A one-dimensional mixture of three Bose gases with contact repulsion

Spinless particles fill an infinite line, with ħ = 1, total density 1 and pair potentials λc δ(x − x′). We bound the ground-state energy per particle, E, at λ = 0.02, 0.1, 1 and 10.

Species | Density | Mass | c with A | c with B | c with C
A (boson) | 0.6 | 1 | 2 | 1 | 2
B (boson) | 0.1 | 4 | 1 | 5 | 5
C (boson) | 0.3 | 1 | 2 | 5 | 3

Bounds on E and e(γ) are rounded outwards (lower ones down, upper ones up). Gaps come from the printed numbers.

A Lieb–Liniger gas of density n, inverse mass μ and coupling g has the energy density μn³e(γ)/2, with γ = g/(μn). Here e rises from γ at weak coupling to π²/3, and is enclosed from its integral equation, at the unrounded γ. The lowest state of any symmetry is bosonic, so this is a lower bound for any set of species that share μ and g. Split H into such pieces, where the μ's of those that hold a species add to at most its 1/mass, and the g's of those that hold a pair to at most its λc. The pieces' energies add to a lower bound.

λ | Piece | n | μ | g | γ | e(γ) ≥ | Energy
0.02 | ABC | 1 | 0.19 | 0.02 | 0.105 | 0.091486 | 0.008691
0.02 | AC | 0.9 | 0.75 | 0.02 | 0.0296 | 0.027522 | 0.007524
0.02 | BC | 0.4 | 0.06 | 0.02 | 0.833 | 0.55472 | 0.001065
So E ≥ 0.01728. Unused coupling: BB 0.06, BC 0.06.
0.1 | ABC | 1 | 0.223 | 0.1 | 0.448 | 0.33388 | 0.03723
0.1 | AC | 0.9 | 0.65 | 0.1 | 0.171 | 0.14283 | 0.03384
0.1 | BC | 0.4 | 0.0269 | 0.043 | 4.00 | 1.5836 | 0.00136
0.1 | B | 0.1 | 0.0001 | 0.357 | 35700 | 3.2884 | 2×10⁻⁷
0.1 | C | 0.3 | 0.1001 | 0.057 | 1.90 | 1.0143 | 0.00137
So E ≥ 0.0738. Unused coupling: BC 0.357.
1 | ABC | 1 | 0.25 | 0.67 | 2.68 | 1.264 | 0.1580
1 | AC | 0.9 | 0.75 | 1.33 | 1.97 | 1.039 | 0.2840
So E ≥ 0.442. Unused coupling: AB 0.33, BB 4.33, BC 4.33, CC 1.
10 | ABC | 1 | 0.25 | 5.9 | 23.6 | 2.799 | 0.3499
10 | AC | 0.9 | 0.75 | 14.1 | 20.9 | 2.744 | 0.7501
So E ≥ 1.100. Unused coupling: AB 4.1, BB 44.1, BC 44.1, CC 10.

From above, a group of species shares one Lieb–Liniger wavefunction, with μ averaged over its particles and g over its pairs. Groups that overlap are independent, and add the mean field λc n n′ for each two of their species. Separate domains divide the line; n is then the density inside one, and its energy is weighted by its share.

λ | Group | Domain (share) | n | μ | g | γ | e(γ) ≤ | Energy
0.02 | A | 1 (0.65) | 12/13 | 1 | 0.04 | 0.0433 | 0.03963 | 0.010130
0.02 | B | 1 (0.65) | 2/13 | 0.25 | 0.1 | 2.60 | 1.242 | 0.000367
0.02 | C | 2 (0.35) | 6/7 | 1 | 0.06 | 0.0700 | 0.06246 | 0.006883
Mean field adds 0.001846, so E ≤ 0.01923.
0.1 | A | 1 (0.65) | 12/13 | 1 | 0.2 | 0.217 | 0.1770 | 0.04524
0.1 | B | 1 (0.65) | 2/13 | 0.25 | 0.5 | 13.0 | 2.486 | 0.00074
0.1 | C | 2 (0.35) | 6/7 | 1 | 0.3 | 0.350 | 0.2701 | 0.02977
Mean field adds 0.00923, so E ≤ 0.0850.
1 | AC | 1 (0.91) | 90/91 | 1 | 19/9 | 2.13 | 1.0962 | 0.4825
1 | B | 2 (0.09) | 10/9 | 0.25 | 5 | 18.0 | 2.6717 | 0.0412
So E ≤ 0.524.
10 | AC | 1 (0.93) | 30/31 | 1 | 190/9 | 21.8 | 2.765 | 1.1653
10 | B | 2 (0.07) | 10/7 | 0.25 | 50 | 140 | 3.198 | 0.0816
So E ≤ 1.247.

Method | λ = 0.02 | λ = 0.1 | λ = 1 | λ = 10
E ≥, pieces of one species (0.02 s per λ) | 0.00886 | 0.0369 | 0.186 | 0.359
E ≥, pieces of up to two species (0.05 s) | 0.01603 | 0.0693 | 0.410 | 1.011
E ≥, pieces of up to three species (0.06 s) | 0.01728 | 0.0738 | 0.442 | 1.100
E ≤, all independent | 0.02027 | 0.0940 | 0.757 | 6.060
E ≤, one group | 0.01986 | 0.0883 | 0.541 | 1.295
E ≤, all apart | 0.02242 | 0.0964 | 0.548 | 1.259
E ≤, best grouping | 0.01923 | 0.0850 | 0.524 | 1.247
best gap/upper bound | 10% | 13% | 16% | 12%